14 free fermions in a floor plan of eleven rectangles

· · · A ·
· · B C D
· · E F G
H I J K ·

The lettered columns are 1, 1, 3, 2 and 1 wide, and the rows, from the top, 1, 1, 2 and 3 high. Spinless fermions fill the lowest 14 levels λₙ of the continuum −∇² in their union, which has hard walls. Bound each level and the total energy. Is Weyl's two-term formula a bound?

Bounds are rounded outwards (lower ones down, upper ones up). Gaps and percentages come from the printed numbers.

With area 41, the Li–Yau bound on the sum is 2π×14²/41 ≥ 30.03. Cutting the region into rectangles, and freeing each side that isn't entirely wall, lowers every level. A rectangle's levels are π² times the sum of (half-waves/length)² along x and y:

piece | size | hard on | levels/π²
A | 2×1 | left, right, top | too high: (1/2)² + (1/2)² = 1/2
BCDEFG | 6×3 | left, right | (1/6)² + 0 = 1/36; (1/3)² + 0 = 1/9; (1/6)² + (1/3)² = 5/36; (1/3)² + (1/3)² = 2/9; (1/2)² + 0 = 1/4; (1/2)² + (1/3)² = 13/36; (2/3)² + 0 = 4/9; too high: (1/6)² + (2/3)² = 17/36
HIJK | 7×3 | left, right, bottom | (1/7)² + (1/6)² = 85/1764; (2/7)² + (1/6)² = 193/1764; (3/7)² + (1/6)² = 373/1764; (1/7)² + (1/2)² = 53/196; (2/7)² + (1/2)² = 65/196; (4/7)² + (1/6)² = 625/1764; (3/7)² + (1/2)² = 85/196; too high: (5/7)² + (1/6)² = 949/1764

Hard partitions raise every level:

piece | size | levels/π²
A | 2×1 | too high: (1/2)² + 1 = 5/4
BCDEFG | 6×3 | (1/6)² + (1/3)² = 5/36; (1/3)² + (1/3)² = 2/9; (1/2)² + (1/3)² = 13/36; (1/6)² + (2/3)² = 17/36; (1/3)² + (2/3)² = 5/9; (2/3)² + (1/3)² = 5/9; too high: (1/2)² + (2/3)² = 25/36
HIJK | 7×3 | (1/7)² + (1/3)² = 58/441; (2/7)² + (1/3)² = 85/441; (3/7)² + (1/3)² = 130/441; (4/7)² + (1/3)² = 193/441; (1/7)² + (2/3)² = 205/441; (2/7)² + (2/3)² = 232/441; (5/7)² + (1/3)² = 274/441; (3/7)² + (2/3)² = 277/441; too high: (4/7)² + (2/3)² = 340/441

Crouzeix–Raviart levels μₙ on triangles of diameter at most h give 1/λₙ ≤ 1/μₙ + (0.1893h)² (Liu). This proves λ₁₇ ≥ 6.61, which lets the Lehmann–Goerisch method turn 16 piecewise polynomial Ritz functions into lower bounds. Level by level, there are four lower bounds and two upper ones:

n | ≥ cut | ≥ enclosing 8×7 box | ≥ Liu | ≥ Lehmann | ≤ Ritz | ≤ partitioned
1 | 0.274 | 0.355 | 0.578 | 0.58172 | 0.58173 | 1.299
2 | 0.475 | 0.818 | 1.179 | 1.18905 | 1.18906 | 1.371
3 | 1.079 | 0.959 | 1.596 | 1.60822 | 1.60823 | 1.903
4 | 1.096 | 1.422 | 1.788 | 1.80169 | 1.80171 | 2.194
5 | 1.370 | 1.589 | 2.540 | 2.56574 | 2.56575 | 2.910
6 | 2.086 | 1.966 | 2.719 | 2.74717 | 2.74719 | 3.565
7 | 2.193 | 2.193 | 3.146 | 3.18590 | 3.18593 | 4.320
8 | 2.467 | 2.429 | 3.460 | 3.51299 | 3.51303 | 4.588
9 | 2.668 | 2.668 | 3.925 | 3.98143 | 3.98146 | 4.661
10 | 3.273 | 3.200 | 4.302 | 4.36762 | 4.36772 | 5.193
11 | 3.496 | 3.273 | 4.647 | 4.72285 | 4.72295 | 5.484
12 | 3.564 | 3.376 | 4.970 | 5.04715 | 5.04737 | 5.484
13 | 4.280 | 3.839 | 5.399 | 5.50881 | 5.50912 | 6.133
14 | 4.386 | 4.056 | 5.647 | 5.75952 | 5.76002 | 6.200

Below, bracketing sums the cut and partitioned columns, and the finer Liu row and the last row sum theirs. The other rows are separate runs. Rows with a polynomial degree use Lehmann–Goerisch and Ritz, on meshes that are plain or graded towards the re-entrant corners. Liu's totals are compared with the last upper bound.

method | size | total ≥ | total ≤ | gap/upper | time
bracketing | 3 and 3 pieces | 32.7 | 55.4 | 41% | –
Liu, h = 1.0 | 374 edges | 38.28 | – | 18% | 40 ms
Liu, h = 0.25 | 6248 edges | 45.89 | – | 1.5% | 0.7 s
degree 2 | 111 functions | no bound, as Ritz value 16 is 7.063 | 49.19 | – | 9 ms
degree 3 | 265 functions | 44.7 | 46.9 | 4.7% | 30 ms
degree 3, graded | 673 functions | 45.93 | 46.74 | 1.7% | 50 ms
degree 5, graded | 3091 functions | 46.5798 | 46.5813 | 0.0032% | 0.2 s

With perimeter 30, Weyl's (41λ − 30√λ)/(4π) = n − 1/2 gives 0.813, 1.29, 1.73, 2.14, 2.55, 2.94, 3.33, 3.71, 4.08, 4.46, 4.83, 5.19, 5.56, 5.92. It is over 0.6% too high for n = 1, 2, 3, 4, 6, 7, 8, 9, 10, 11, 12, 13 and 14 and over 0.6% too low for n = 5, so it bounds the levels from neither side. Its total is 48.5.